Smearing bounds for an electron gas in three bands

Point charges Z fill space on a rigid background of charge density −3/(4πr_s³), with Coulomb forces, in Hartree units. We bound the ground-state energy per particle, ε, at r_s = 0.4, 1.5, 10 and 60.

Species | Fixed share | Z | Principal masses | Statistics
A | 0.2 | 1 | 1 | Fermi, four flavours
B | 0.4 | 1 | 4, 4, 8 | Fermi, four flavours
C | 0.4 | 1 | 8, 8, 40 | Fermi, two flavours

Bounds are rounded outwards (lower ones down, upper ones up) unless marked ≈, and each species' trial energy is rounded up. Gaps come from the printed numbers.

Following Lieb and Narnhofer, smear each charge over a radius R, with a share Q(y) of it within yR. By Newton's theorem that lowers the repulsion, and with the self-energies Z²α/R added the electrostatic energy is positive. Here α = (1 + ∫₀¹Q²/y² dy)/2. The background costs ZβR²/(2r_s³) more, with β = ∫₀¹y² dQ. The best R = r_s∛(Zα/β) bounds the potential energy by −cZ^(5/3)/r_s, where c = (3/2)∛(α²β).

(a) The density ∝ y³(1 − y) has Q = 7y⁶ − 6y⁷, so Q²/y² = 49y¹⁰ − 84y¹¹ + 36y¹². Then 2α = 1 + 49/11 − 7 + 36/13 = 175/143, and β = 21/4 − 14/3 = 7/12. So ∛(α/β) = 1.016 and c ≤ 0.9034.

(b) The density ∝ (1 + 5y)(1 − y³)/y has Q = (15/34)y² + (25/17)y³ − (3/17)y⁵ − (25/34)y⁶, so Q²/y² = (225/1156)y² + (375/289)y³ + (625/289)y⁴ − (45/289)y⁵ − (675/578)y⁶ − (625/289)y⁷ + (9/289)y⁸ + (75/289)y⁹ + (625/1156)y¹⁰. Then 2α = 1 + 75/1156 + 375/1156 + 125/289 − 15/578 − 675/4046 − 625/2312 + 1/289 + 15/578 + 625/12716 = 255865/178024, and β = 15/68 + 15/17 − 15/119 − 75/136 = 405/952. So ∛(α/β) = 1.191 and c ≤ 0.9052.

(c) The density ∝ (1 + 5y)(1 − y)²/y has Q = 2y² + 4y³ − 9y⁴ + 4y⁵, so Q²/y² = 4y² + 16y³ − 20y⁴ − 56y⁵ + 113y⁶ − 72y⁷ + 16y⁸. Then 2α = 1 + 4/3 + 4 − 4 − 28/3 + 113/7 − 9 + 16/9 = 121/63, and β = 1 + 12/5 − 6 + 20/7 = 9/35. So ∛(α/β) = 1.551 and c ≤ 0.9285.

The uniform ball has α = β = 3/5 and c = 9/10, the best of these. Ideal Fermi seas, with the masses' geometric mean, bound the kinetic energy by (0.2 × 0.23805 + 0.4 × 0.074982 + 0.4 × 0.043850)/r_s² ≈ 0.095143/r_s². From above, fermions take the best of a Fermi sea, a polarized one and a polarized determinant of Gaussians on a bcc lattice. The species are either mixed but independent, or apart in neutral domains, and the table has each one's energy per particle.

r_s | 0.4 | 1.5 | 10 | 60
ε ≥, (a) | −1.664 | −0.5600 | −0.08939 | −0.01504
ε ≥, (b) | −1.669 | −0.5612 | −0.08957 | −0.01507
ε ≥, (c) | −1.727 | −0.5768 | −0.09190 | −0.01545
ε ≥, uniform balls | −1.656 | −0.5578 | −0.08905 | −0.01498
A mixed | 0.957 (sea) | −0.0359 (sea) | −0.03128 (crystal) | −0.00728 (crystal)
B mixed | −0.194 (sea) | −0.2063 (crystal) | −0.05232 (crystal) | −0.01006 (crystal)
C mixed | −0.571 (polarized) | −0.2842 (crystal) | −0.05691 (crystal) | −0.01038 (crystal)
ε ≤, mixed | −0.114 | −0.2033 | −0.04994 | −0.00963
A apart | 3.442 (sea) | 0.0670 (sea) | −0.04255 (crystal) | −0.01170 (crystal)
B apart | −0.036 (sea) | −0.2261 (polarized) | −0.06791 (crystal) | −0.01345 (crystal)
C apart | −0.579 (sea) | −0.3514 (crystal) | −0.07516 (crystal) | −0.01395 (crystal)
ε ≤, apart | 0.443 | −0.2176 | −0.06573 | −0.01330
best gap/(0.9/r_s) | 69% | 57% | 26% | 11%